The order of the low levels of BeHe₂⁶⁺ (line with spacings R and 2R, R = 1 bohr)

Two electrons move in the continuum around fixed nuclei: He(1), Be and He(2) lie on a line in that order, with spacings R and 2R, where R = 1. In atomic units Ĥ = h₁ + h₂ + 1/r₁₂, with h = −∇²/2 − 2/r_He(1) − 4/r_Be − 2/r_He(2). Energies omit the nuclear repulsion, 8/1 + 8/2 + 4/3 ≈ 13.333. The point group is C∞v, of whose rotations about the z axis only multiples of 45° are used to sort the states. Levels are numbered 1¹Σ⁺, 2¹Σ⁺, … in each sector. How much of their order can be proved?

Bounds are rounded outwards (lower ones down, upper ones up). Gaps come from the printed numbers.

The states of h below −1.66 are counted by the eigenvalues above 1 of its Birman–Schwinger kernel. Expanding that in 1950 Sturmians, with a bound on the rest, shows that eigenvalue number 26 is at most 0.988, so there are only 25: 9×σ + 5×π + 2×δ + φ. Gaussian orbitals |i⟩ approximate those, and 6×σ + δ + 3×π more allow for correlation. Bounds on their residuals prove h ≥ Σ eᵢ|i⟩⟨i| − 1.66(1 − P), where P projects on all 39. These are the main ones used below, with their radius about the centre of charge, their mean inverse distance from each kind of centre (which shows where they sit) and their e:

orbital | √⟨r²⟩ | ⟨1/r_He(1)⟩ | ⟨1/r_Be⟩ | ⟨1/r_He(2)⟩ | e
1σ | 0.521 | 1.05 | 3.97 | 0.49 | −11.041
2σ | 1.28 | 2.28 | 1.24 | 0.38 | −6.124
3σ | 1.60 | 0.45 | 0.74 | 1.65 | −4.907
1π | 1.19 | 0.85 | 1.16 | 0.45 | −4.476
4σ | 1.6 | 0.56 | 0.98 | 1.09 | −3.896
5σ | 1.7 | 0.93 | 0.86 | 0.54 | −3.054
2π | 1.8 | 0.63 | 0.65 | 0.58 | −2.997

Without repulsion a configuration has its bare energy, the sum of its e. A state with an electron outside P is only known to lie above −11.041 − 1.66 = −12.701, a ceiling on every bound from these orbitals. Bazley's projection restores part of the repulsion: by Cauchy–Schwarz, 1/r₁₂ is at least the operator that is (Q r₁₂ Q)⁻¹ on a set Q of configurations and 0 elsewhere, so that replacement lowers every level. Here Q holds all 1521 products, and the true Ĥ in the same space gives upper bounds (31 s). Each gap is relative to the level's distance below the one-electron ion at −11.032.

level | leading configuration (uncertified) | its bare energy | lower | upper | gap
1¹Σ⁺ | (1σ)² 98% | −11.041 − 11.041 = −22.082 | −19.956 | −19.738 | 2.5%
1³Σ⁺ | 1σ 2σ 99% | −11.041 − 6.124 = −17.165 | −16.189 | −16.154 | 0.68%
2¹Σ⁺ | 1σ 2σ 96% | −11.041 − 6.124 = −17.165 | −16.002 | −15.922 | 1.6%
2³Σ⁺ | 1σ 3σ 97% | −11.041 − 4.907 = −15.948 | −15.344 | −15.312 | 0.75%
3¹Σ⁺ | 1σ 3σ 94% | −11.041 − 4.907 = −15.948 | −15.314 | −15.269 | 1.1%
1³Π | 1σ 1π 98% | −11.041 − 4.476 = −15.517 | −14.558 | −14.530 | 0.80%
1¹Π | 1σ 1π 95% | −11.041 − 4.476 = −15.517 | −14.455 | −14.403 | 1.5%
3³Σ⁺ | 1σ 4σ 96% | −11.041 − 3.896 = −14.937 | −14.184 | −14.151 | 1.1%
4¹Σ⁺ | 1σ 4σ 91% | −11.041 − 3.896 = −14.937 | −14.082 | −14.011 | 2.4%
2³Π | 1σ 2π 96% | −11.041 − 2.997 = −14.038 | −13.440 | −13.420 | 0.84%
2¹Π | 1σ 2π 96% | −11.041 − 2.997 = −14.038 | −13.436 | −13.415 | 0.88%
4³Σ⁺ | 1σ 5σ 93% | −11.041 − 3.054 = −14.095 | −13.367 | −13.338 | 1.3%
5¹Σ⁺ | 1σ 5σ 88% | −11.041 − 3.054 = −14.095 | −13.337 | −13.297 | 1.8%

The same calculation puts every other level at −13.215 or above, so exactly 5·1 + 2·2 + 4·3 + 2·6 = 33 states lie lower, counting each level's spin and spatial degeneracy. The proved order is 1¹Σ⁺ < 1³Σ⁺ < 2¹Σ⁺ < {2³Σ⁺, 3¹Σ⁺} < 1³Π < 1¹Π < 3³Σ⁺ < 4¹Σ⁺ < {2³Π, 2¹Π} < 4³Σ⁺ < 5¹Σ⁺, with overlapping enclosures in braces. Repulsion puts 2¹Π below 5¹Σ⁺, although 1σ 2π starts 0.057 above 1σ 5σ.

Separate Temple–Lehmann bounds with correlated Gaussians narrow 1¹Σ⁺ to [−19.7500913, −19.7500787], 1³Σ⁺ to [−16.157184, −16.156740], 2¹Σ⁺ to [−15.92924, −15.92885], 3¹Σ⁺ to [−15.27267, −15.27195] and 1³Π to [−14.534457, −14.533751]. That sharpens the order to 1¹Σ⁺ < 1³Σ⁺ < 2¹Σ⁺ < 2³Σ⁺ < 3¹Σ⁺ < 1³Π < 1¹Π < 3³Σ⁺ < 4¹Σ⁺ < {2³Π, 2¹Π} < 4³Σ⁺ < 5¹Σ⁺.

Where one configuration makes up at least half of both a triplet and a singlet of the same symmetry, the best of these enclosures test Hund's rule. The means are those of the pure configuration in each spin:

configuration | levels | ⟨r₁₂⟩ | ⟨1/r₁₂⟩ | singlet − triplet | lower level
1σ 2σ | 1³Σ⁺, 2¹Σ⁺ | 1.13, 1.03 | 1.01, 1.28 | [0.227500, 0.228334] | triplet
1σ 3σ | 2³Σ⁺, 3¹Σ⁺ | 1.78, 1.77 | 0.643, 0.712 | [0.03933, 0.07205] | triplet
1σ 1π | 1³Π, 1¹Π | 1.16, 1.07 | 1.02, 1.21 | [0.078751, 0.131457] | triplet
1σ 4σ | 3³Σ⁺, 4¹Σ⁺ | 1.60, 1.57 | 0.774, 0.932 | [0.069, 0.173] | triplet
1σ 2π | 2³Π, 2¹Π | 1.80, 1.80 | 0.642, 0.652 | [−0.016, 0.025] | undecided
1σ 5σ | 4³Σ⁺, 5¹Σ⁺ | 1.57, 1.55 | 0.793, 0.867 | [0.001, 0.070] | triplet